The ground-state spin of spins 5/2 on a singly bridged pair of triangles

All 6 sites have spin s = 5/2. H = Σ J Sᵢ·Sⱼ over 7 bonds:
J = 3 on 1–2, 1–3, 2–3, 4–5, 4–6, 5–6
J = 1 on 3–4
Without diagonalizing, which total spin from 0 to 15 has the least energy E(S)? M is the total Sᶻ.

Bounds are rounded outwards (lower ones down, upper ones up). Differences and the percentage come from the printed bounds.

Lieb–Mattis fails on the loop 1–2–3–1, with its 3 antiferromagnetic bonds. A best collinear state turns 2, 4 down and frustrates 1–3, 5–6, for an energy −118.75 + 2×37.5 = −43.75 and |M| = 5. Others tie with it at |M| = 0.

S(A) sums the spins on the sites A, and a ⊗ b → c gives the sizes of two spins and of their sum. In a coupled state Sᵢ acts as gᵢS(A) (projection theorem), with g = 1 at first. Joining A to B adds the energy K times the product S(A)·S(B), where K = Σ J gᵢgⱼ over the bonds between them:
  S₅ with S₆, 5/2 ⊗ 5/2 → 2: product (6 − 8.75 − 8.75)/2 = −5.75, K = 3, energy −17.25; g scales by 1/2 and 1/2.
  S₄ with S(5,6), 5/2 ⊗ 2 → 1/2: product (0.75 − 8.75 − 6)/2 = −7, K = 2×3×(1/2) = 3, energy −21; g scales by (8.75 − 7)/0.75 = 7/3 and −4/3.
  S₃ with S(4,5,6), 5/2 ⊗ 1/2 → 2: product (6 − 8.75 − 0.75)/2 = −1.75, K = 1×(7/3) = 7/3, energy −49/12; g scales by (8.75 − 1.75)/6 = 7/6 and −1/6.
  S₂ with S(3,4,5,6), 5/2 ⊗ 2 → 5/2: product (8.75 − 8.75 − 6)/2 = −3, K = 3×(7/6) = 3.5, energy −10.5; g scales by (8.75 − 3)/8.75 = 23/35 and 12/35.
  S₁ with S(2…6), 5/2 ⊗ 5/2 → 0: product (0 − 8.75 − 8.75)/2 = −8.75, K = 3×(23/35) + 3×(2/5) = 111/35, energy −27.75.
So min E ≤ −17.25 − 21 − 49/12 − 10.5 − 27.75 = −967/12, with S = 0. A matrix-product state certifies E(0) ≤ −81.58. Any sector with a lower bound above that is out.

Split H − 4.5M into solvable pieces, whose minima add up to a lower bound. M′ is a piece's own M:
  S₃·S₄ is least at 5/2 ⊗ 5/2 → 0: −8.75
  1.5 S(1,2,3)² − 4.5M′ is least at spin 1/2: 1.5×0.75 − 4.5×(1/2) = −1.125; likewise S(4,5,6)²
The pieces' fields total 4.5 on every site. Subtract the squares' s(s+1) terms, 78.75. The sum is −8.75 − 2×1.125 − 78.75 = −89.75, so at M = S, E(S) ≥ −89.75 + 4.5S. That reaches −81.58 at S ≈ 1.82, and excludes S ≥ 2.

A moment bound minimizes ⟨H⟩ requiring only ⟨O†O⟩ ≥ 0 for spin polynomials O of a given degree (at degree 3, scalars and vectors on connected sites), and that S² acts as S(S+1) in the moments used. Optimality adds two facts about a sector's lowest state: ⟨[H, Sᵢ·Sⱼ×Sₖ]⟩ = 0, and ⟨[O, [H, O]]⟩ ≥ 0 for O = Σ c Sᵢ·Sⱼ. Certified bounds on E(S) (costs are for S = 0), with a dash where one wasn't run:
S | multiplets | degree 1 (5 moments, <0.1 s) ≥ | degree 2 (33, <0.1 s) ≥ | + optimality (33, <0.1 s) ≥ | + degree 3 (83, 0.3 s) ≥ | trial ≤
0 | 111 | −87.501 | −82.346 | −82.334 | −82.099 | −81.580
1 | 315 | −86.001 | −80.770 | −80.761 | −80.440 | −80.344
2 | 475 | −83.001 | −77.536 | – | – | –
The spins not listed are already excluded.

Degree 1 removes none; degree 2 removes S = 1. E(0) is enclosed to 0.519 (0.64% of 81.58). So the ground state has S = 0. The lowest level of another spin lies between −80.44 + 81.58 = 1.14 and −80.344 + 82.099 = 1.755 higher. In H − hM, no higher spin crosses before h = 1.14.

Uncertified, symmetrized ⟨Sᵢ·Sⱼ⟩ at S = 0 in the last relaxation (trial state in brackets), for one bond of each symmetry class: −4.80 (−5.75) on 1–2, −3.99 (−3.44) on 1–3, −5.37 (−5.86) on 3–4.